Order of two Bloch levels at Γ in a tetragonal lattice with space group P4₂bc

A particle in the infinite continuum has H = −∇² + V, with

V = 2 C₁ − 2.5 C₂ + 4 C₃
C₁ = sin 2x sin y − sin x sin 2y
C₂ = sin 2z
C₃ = sin 2x sin y sin z + sin x sin 2y sin z

The coordinates are the phases bᵢ·r of the cell's reciprocal basis, so ∇² = ∂x² + ∂y² + 1.5∂z², with energies in units of ħ²b₁²/2m. Reciprocal vectors G = (h, j, l) have integer entries, and |G|² = h² + j² + 1.5l².

At Bloch vector k = (0, 0, 0), sector A is odd under (x, y, z) → (−x + π, y + π, z) and (y + π, x + π, z + π). Sector B is even under (−y + π, −x + π, z + π), and odd under (−x + π, y + π, z). Bound their lowest levels, E_A and E_B, and Δ = E_B − E_A.

Bounds are rounded outwards (lower ones down, upper ones up), and each term in a sum's upper bound is rounded up. Percentages, and bounds on Δ for this V, come from the printed numbers.

Term by term V ≥ −(2×2 + 2.5×1 + 4×2) = −14.5, and subdividing the cell proves V ≥ v = −7.99.

Sector A has symmetrized waves of kinetic energy 1, 2.5, 2.5, …, of which six are needed.

function | kinetic energy t | mean square
f₁ = cos x + cos y | 1 | 1
f₂ = sin x sin y sin z | 3.5 | 1/8
f₃ = cos x sin 2z + cos y sin 2z | 7 | 1/2
f₄ = sin 2x sin 2y sin z | 9.5 | 1/8
f₅ = sin 3x sin y − sin x sin 3y | 10 | 1/2
f₆ = sin 3x sin y sin z + sin x sin 3y sin z | 11.5 | 1/4

C₁f₁ = (1/2) f₅
C₂f₁ = f₃
C₃f₁ = f₂ + f₄ + (1/2) f₆
Vf₁ = 4 f₂ − 2.5 f₃ + 4 f₄ + f₅ + 2 f₆

So f₁ has energy θ = 1, and squared couplings (after normalization) w₂ = 4²/8 = 2, w₃ = 2.5²/2 = 3.125, w₄ = 4²/8 = 2, w₅ = 1²/2 = 0.5 and w₆ = 2²/4 = 1. W = V − v is nonnegative with mean 7.99 in f₁, so Cauchy–Schwarz gives W ≥ |Wf₁⟩⟨Wf₁|/⟨f₁, Wf₁⟩ (Aronszajn). This rank-one term lifts the lowest level of −∇² + v from −6.99 to at least E, for any E between that and the next level, −5.49, at which Σ w/(t + v − E) ≤ 7.99²/(E + 6.99) − 7.99. At E = −5.5 the left side is 2/1.01 + 3.125/4.51 + 2/7.01 + 0.5/7.51 + 1/9.01 ≤ 1.981 + 0.693 + 0.286 + 0.067 + 0.111 = 3.138 and the right is at least 34.855, so E_A ≥ −5.5. V averages 0 in f₂, so f₁ + u f₂ has energy (1 + u + 0.4375 u²)/(1 + 0.125 u²), and u = −1.3 gives E_A ≤ 0.37.

Sector B starts at t = 1, 2, 2.5, …, of which six are needed.

function | t | mean square
g₁ = cos x − cos y | 1 | 1
g₂ = sin x sin y | 2 | 1/4
g₃ = cos x sin 2z − cos y sin 2z | 7 | 1/2
g₄ = sin 2x sin 2y | 8 | 1/4
g₅ = sin 3x sin y + sin x sin 3y | 10 | 1/2
g₆ = sin 3x sin y sin z − sin x sin 3y sin z | 11.5 | 1/4

C₁g₁ = g₂ − g₄ + (1/2) g₅
C₂g₁ = g₃
C₃g₁ = (1/2) g₆
Vg₁ = 2 g₂ − 2.5 g₃ − 2 g₄ + g₅ + 2 g₆

Here θ = 1, and w₂ = 2²/4 = 1, w₃ = 2.5²/2 = 3.125, w₄ = 2²/4 = 1, w₅ = 1²/2 = 0.5 and w₆ = 2²/4 = 1. Now W has mean 7.99, and E = −6.01 lies between −6.99 and −5.99. The sum is 1/0.02 + 3.125/5.02 + 1/6.02 + 0.5/8.02 + 1/9.52 ≤ 50.000 + 0.623 + 0.167 + 0.063 + 0.106 = 50.959, against 7.99²/0.98 − 7.99 ≥ 57.152, so E_B ≥ −6.01. V averages 0 in g₂, so g₁ + u g₂ has energy (1 + u + 0.5 u²)/(1 + 0.25 u²), and u = −1.2 gives E_B ≤ 0.39.

So far −6.38 ≤ Δ ≤ 5.89, which leaves the order open. Now let P project on a sector's n functions of least kinetic energy, listed above or not. Ritz's upper bound ignores the rest. Schur's lower bound keeps the couplings to them, but lowers V to −7.99 among them. Aronszajn's lowers W = V + 7.99 ≥ 0 to WP(PWP)⁻¹PW, and also bounds the second level, which Temple's inequality needs.

sector | n | Ritz (upper) | Schur | Aronszajn | Temple | (upper − best lower)/splitting | time
A | 1 | 1.00 | −5.50 | −5.50 | no bound | 6551% | 2 ms
A | 3 | 1.00 | −5.06 | −4.63 | no bound | 5674% | 2 ms
A | 8 | −0.03 | −2.70 | −2.20 | no bound | 2187% | 3 ms
A | 18 | −0.66 | −1.20 | −1.12 | −4.16 | 464% | 3 ms
A | 40 | −0.901 | −0.935 | −0.932 | −1.313 | 31% | 6 ms
A | 90 | −0.9239 | −0.9250 | −0.9250 | −0.9480 | 1.1% | 16 ms
A | 199 | −0.9247834 | −0.9247891 | −0.9247889 | −0.9250096 | 0.0055% | 62 ms
A | 336 | −0.92478834 | −0.92478839 | −0.92478841 | −0.92479060 | 5.0×10⁻⁵% | 0.2 s
B | 1 | 1.00 | −6.16 | −6.01 | no bound | 7065% | 4 ms
B | 4 | −0.02 | −3.25 | −3.06 | no bound | 3064% | 4 ms
B | 9 | −0.29 | −2.39 | −1.87 | no bound | 1592% | 4 ms
B | 20 | −0.87 | −1.17 | −1.13 | −3.01 | 262% | 5 ms
B | 44 | −1.005 | −1.031 | −1.029 | −1.373 | 24% | 9 ms
B | 97 | −1.02353 | −1.02412 | −1.02410 | −1.03840 | 0.57% | 22 ms
B | 215 | −1.0240109 | −1.0240131 | −1.0240131 | −1.0241081 | 0.0022% | 87 ms
B | 336 | −1.02401281 | −1.02401286 | −1.02401288 | −1.02401516 | 5.0×10⁻⁵% | 0.2 s

Hence −0.09922452 ≤ Δ ≤ −0.09922442, and B is lower. Among all the levels at this k (uncertified), E_A is band 6.

First-order perturbation theory gives Δ = 0, missing the splitting. Second order gives 1 − 2/2.5 − 3.125/6 − 2/8.5 − 0.5/9 − 1/10.5 ≈ −0.7069 for A, which is provably too high, by about 220% of |Δ|. For B it gives 1 − 1/1 − 3.125/6 − 1/7 − 0.5/9 − 1/10.5 ≈ −0.8145, which is provably too high, by about 211% of |Δ|.

With λV in place of V, the two unrounded second-order sums predict Δ ≈ −0.10756 λ².

λ | predicted | certified Δ
−1 | −0.108 | [−0.0993, −0.0992]
0.25 | −0.00672 | [−0.00758, −0.00757]
0.5 | −0.0269 | [−0.0391, −0.0390]
1 | −0.108 | [−0.0993, −0.0992]
2 | −0.430 | [−0.0491, −0.0490]
4 | −1.72 | [−0.0071, −0.0059]